Freezing one spin at a time: a lower bound for a 12-site piece of the triangular lattice in the Hubbard model

The sites, with one orbital each, lie on a triangular grid:

   1       2       3
 4   5   6   7   8   9
      10  11  12

The 19 nearest-neighbour bonds are 4–5–6–7–8–9, 10–11–12, 1–4, 1–5, 2–6, 2–7, 3–8, 3–9, 5–10, 6–10, 6–11, 7–11, 7–12 and 8–12. The Hamiltonian is H = −t Σ hᵢⱼ + U Σ nᵢ↑nᵢ↓, where hᵢⱼ = Σσ (c†ᵢσ cⱼσ + h.c.) hops along a bond. Here t = 1 and U = 8, so energies are in units of t.

We bound E₀, the lowest energy of this finite lattice model with 10 electrons, from below using only 12×12 matrices.

Bounds are rounded outwards (lower ones down, upper ones up), unless marked “about”. Gaps and percentages come from the printed numbers.

The one-electron levels are −3.687, −2.446, −1.812, −0.797, −0.624, 0.702, 1 (twice), 1.273, 1.370, 1.872 and 2.149, so 10 free electrons close a shell below a gap of 1.326. Minimizing the one-body part and the interaction separately gives about −18.73. From above, the best determinant found, with Sᶻ = 1, gives −7.227 and a Lanczos vector of spin 0 over 627,264 determinants gives E₀ ≤ −9.801, a correlation energy of 2.574.

Every multiplet has a state with five electrons of each spin. Write H = H↑ + H↓, where H↑ has the up spins' one-body terms and half of the interaction. The down electrons don't move in H↑ (a Falicov–Kimball model), so its minimum is found by freezing them on five sites, raising those by 4, and filling the lowest five levels. H↓ has the same minimum. There are 792 patterns, in 221 symmetry classes, and all were bounded in interval arithmetic in 0.01 s. These are the lowest eight and the highest two. A bond is cut if just one of its ends holds a frozen electron.

frozen on | equivalent patterns | bonds cut | moving electrons there | energy ≥
{1, 3, 4, 7, 10} | 4 | 12 | 0.37 | −5.4319
{1, 3, 4, 10, 12} | 4 | 10 | 0.34 | −5.3532
{1, 3, 5, 7, 11} | 8 | 13 | 0.45 | −5.3376
{1, 3, 7, 9, 10} | 4 | 12 | 0.37 | −5.3271
{1, 3, 5, 8, 11} | 4 | 12 | 0.44 | −5.3155
{1, 2, 3, 5, 11} | 8 | 12 | 0.40 | −5.3143
{1, 3, 4, 6, 7} | 4 | 12 | 0.41 | −5.2987
{1, 3, 7, 10, 11} | 8 | 12 | 0.42 | −5.2952
{2, 5, 6, 10, 11} | 2 | 6 | not unique | −4.0018
{2, 6, 7, 10, 11} | 2 | 5 | not unique | −3.9817

With {1, 3, 4, 7, 10} frozen, the filled levels are −2.866, −1.758, −0.779, −0.394 and 0.366, and the next is 1.322. Before rounding, the filled levels add up to the table's first energy, so E₀ ≥ 2×(−5.4319) = −10.8638. That closes 88% of the distance from −18.73 to the upper bound and leaves 41% of the correlation energy.

Nothing yet makes the frozen and the moving electrons share one density, as the two spins do at Sᶻ = 0 in any multiplet. Adding Σ wᵢ(nᵢ↑ − nᵢ↓) to H↑ and subtracting it from H↓ leaves H unchanged, and keeps the halves mirror images. A moving electron now pays wᵢ and a frozen one −wᵢ. The table gives mean densities per spin and site for the pattern above, each rounded on its own, and tuned values of w, with w₁ = 0.

equivalent sites | frozen | moving | trial state | w
1, 3, 4, 9 | 3/4 | 0.23 | 0.42 | 0
2 | 0 | 0.77 | 0.46 | 0.21
5, 8 | 0 | 0.66 | 0.37 | 0.17
6, 7 | 1/2 | 0.30 | 0.41 | 0.22
10, 12 | 1/2 | 0.36 | 0.43 | 0.22
11 | 0 | 0.69 | 0.45 | 0.17

lowest patterns now | bonds cut | filled levels' sum ≥ | Σw over the pattern | energy ≥
{1, 2, 3, 10, 12} | 12 | −4.5798 | 0.65 | −5.2298
{1, 2, 3, 7, 10} | 12 | −4.5769 | 0.65 | −5.2269
{1, 2, 10, 11, 12} | 10 | −4.4052 | 0.82 | −5.2252
{1, 3, 5, 7, 10} | 12 | −4.6146 | 0.61 | −5.2246
{1, 2, 5, 8, 11} | 14 | −4.5028 | 0.72 | −5.2228
{1, 7, 8, 10, 11} | 12 | −4.4378 | 0.78 | −5.2178

So E₀ ≥ 2×(−5.2298) = −10.4596, and the gap shrinks by 38%, to 26% of the correlation energy. For other U and electron numbers N the same steps give:

U | N | a lowest pattern at w = 0 | bonds cut | E₀ ≥ | with tuned w | E₀ ≤ (determinant)
−4 | 10 | {1, 2, 3, 10, 12} | 12 | −30.666 | −30.176 | −27.836
0.5 | 10 | {1, 3, 5, 8, 11} | 12 | −17.819 | −17.726 | −17.669
2 | 10 | {1, 3, 5, 8, 11} | 12 | −15.494 | −15.207 | −14.497
4 | 10 | {1, 3, 5, 7, 11} | 13 | −13.263 | −12.898 | −10.509
16 | 10 | {1, 3, 4, 10, 12} | 10 | −9.148 | −8.630 | −5.334
8 | 4 | {1, 4} | 2 | −11.885 | −11.118 | −9.927
8 | 6 | {1, 2, 4} | 4 | −14.167 | −13.223 | −10.461
8 | 8 | {1, 2, 10, 11} | 9 | −13.434 | −12.943 | −9.580
8 | 12 | {1, 3, 6, 7, 10, 12} | 14 | −6.354 | −5.974 | −3.453
8 | 14 | {5, 6, 7, 8, 10, 11, 12} | 6 | 4.297 | 5.698 | 9.267
8 | 16 | {2, 5, 6, 7, 8, 10, 11, 12} | 4 | 19.490 | 20.801 | 23.069